Exact dimer ground states of a spin-(1, 1, ½, ½) chain with two dimers per cell

Each cell n ∈ ℤ has spins aₙ, bₙ, cₙ and dₙ of lengths 1, 1, ½ and ½ (ħ = 1), in that order. With Tₙ = aₙ + bₙ and Uₙ = cₙ + dₙ,

H = D + λV, D = Σₙ [0.5 Tₙ² + 0.5 Uₙ²], V = Σₙ [bₙ₊₁·Tₙ + 2 aₙ·Uₙ + bₙ₊₁·Uₙ].

Singlets on these dimers have energy 0. Bracket the range −λ₋ ≤ λ ≤ λ₊ in which no state is lower.

Bounds are rounded outwards (lower ones down, upper ones up), but values after ≈ are rounded to the nearest. Percentages come from the printed bounds.

If C is a spin, or a sum of spins, outside a dimer of total spin T, and has length at most ℓ, then −r T²/2 ≤ C·T ≤ ℓ T²/2, with r = 1 for ℓ = ½ and ℓ + 1 otherwise, the triplet being the worst case. H ≥ 0 as long as each dimer's term in D pays for its terms in λV.

For λ > 0, the terms of V, grouped by dimer, obey bₙ₊₁·Tₙ ≥ −2 Tₙ²/2 and (aₙ + bₙ₊₁)·Uₙ + aₙ·Uₙ ≥ −(3 + 2) Uₙ²/2, so λ₊ ≥ 1/5. H is also the sum of the translates of

0.375 T₁² + 0.125 T₂² + 0.5 U₁² + λ[b₂·T₁ + 2 a₁·U₁ + b₂·U₁],

which on a₁…b₂ first turns negative at |λ| = 0.4060 for total spin 0, 0.3318 for 1, 0.4821 for 2 and 0.9502 for 3 (and no sooner for any other), so λ₊ ≥ 0.331.

Any state with ⟨λV⟩ < 0 wins once |λ| > ⟨D⟩/|⟨V⟩|. Trial states that gained little or nothing are left out. As a product state that repeats every two cells, couple b₁ + c₁ (spin 3/2) with a₁ to total spin ½, pointing up, so that ⟨a₁·b₁⟩ = −5/3, ⟨a₁·c₁⟩ = −5/6, ⟨bᶻ₁⟩ = 5/9, ⟨cᶻ₁⟩ = 5/18 and ⟨aᶻ₁⟩ = −1/3; likewise b₂ + c₂ with a₂, pointing down; point d₁ up and d₂ down. Per cell this has ⟨D⟩ = 11/9 and ⟨V⟩ = −23/9, so λ₊ ≤ 11/23 ≈ 0.4783. The best state of a finite run, with singlets elsewhere, gives λ₊ ≤ 0.4196 on a₁…b₂ (total spin 1) and 0.3978 on a₁…d₂ (0). Matrix-product states of bond dimension χ give λ₊ ≤ 1.4924/3.9256 ≤ 0.3802 (χ = 4), 1.4992/4.1137 ≤ 0.3645 (χ = 8), 1.4871/4.1041 ≤ 0.3624 (χ = 16) and 1.4877/4.1107 ≤ 0.362 (χ = 32). The shares printed above for a₁…b₂ are rounded, so its optimized bound below is higher. Sharing each term among its copies in a cluster, equally or optimally, gives these lower bounds on λ₊:

best cluster tried of each length | equal shares | optimized | short of 0.362 by | time
a₁…b₂ | 0.3279 | 0.333 | 8.0% | 0.05 s
a₁…c₂ | 0.3279 | 0.333 | 8.0% | 0.09 s
d₁…c₃ | 0.3279 | 0.333 | 8.0% | 0.1 s
d₁…d₃ | 0.322 | 0.333 | 8.0% | 0.7 s
c₁…d₃ | 0.293 | 0.3459 | 4.4% | 4 s

So 0.3459 ≤ λ₊ ≤ 0.362. The lower bound comes from the row c₁…d₃, and the upper from the state with χ = 32, by separate certificates that are not printed.

For λ < 0, the terms of −V, grouped by dimer, obey −bₙ₊₁·Tₙ ≥ −Tₙ²/2 and −(aₙ + bₙ₊₁)·Uₙ − aₙ·Uₙ ≥ −(2 + 1) Uₙ²/2, so λ₋ ≥ 1/3. H is also the sum of the translates of

0.375 T₁² + 0.125 T₂² + 0.5 U₁² + λ[b₂·T₁ + 2 a₁·U₁ + b₂·U₁],

which on a₁…b₂ first turns negative at |λ| = 0.4612 for total spin 1, 0.5328 for 2, 0.5961 for 3 and 0.6897 for 4 (and no sooner for any other), so λ₋ ≥ 0.461.

As a product state that repeats every two cells, couple a₁ + c₁ (spin 3/2) with b₁ to total spin ½, pointing up, so that ⟨a₁·b₁⟩ = −5/3, ⟨b₁·c₁⟩ = −5/6, ⟨aᶻ₁⟩ = 5/9, ⟨cᶻ₁⟩ = 5/18 and ⟨bᶻ₁⟩ = −1/3; likewise a₂ + c₂ with b₂, pointing down; point d₁ up and d₂ down. Per cell this has ⟨D⟩ = 11/9 and ⟨V⟩ = 17/9, so λ₋ ≤ 11/17 ≈ 0.6471. Finite runs give λ₋ ≤ 0.5490 on a₁…b₂ (total spin 1). Matrix-product states give λ₋ ≤ 1.4313/2.8449 ≤ 0.5032 (χ = 4), 1.3338/2.7182 ≤ 0.4907 (χ = 8), 1.3252/2.7170 ≤ 0.4878 (χ = 16) and 1.3276/2.7250 ≤ 0.4872 (χ = 32). The shares printed above for a₁…b₂ are rounded, so its optimized bound below is higher. Clusters give these lower bounds on λ₋:

best cluster tried of each length | equal shares | optimized | short of 0.4872 by | time
a₁…b₂ | 0.4589 | 0.4619 | 5.2% | 0.05 s
a₁…c₂ | 0.4589 | 0.4619 | 5.2% | 0.08 s
d₁…c₃ | 0.4589 | 0.4619 | 5.2% | 0.2 s
d₁…d₃ | 0.417 | 0.4619 | 5.2% | 0.6 s
c₁…d₃ | 0.396 | 0.471 | 3.3% | 2 s

So 0.471 ≤ λ₋ ≤ 0.4872. The lower bound comes from the row c₁…d₃, and the upper from the state with χ = 32, by separate certificates that are not printed.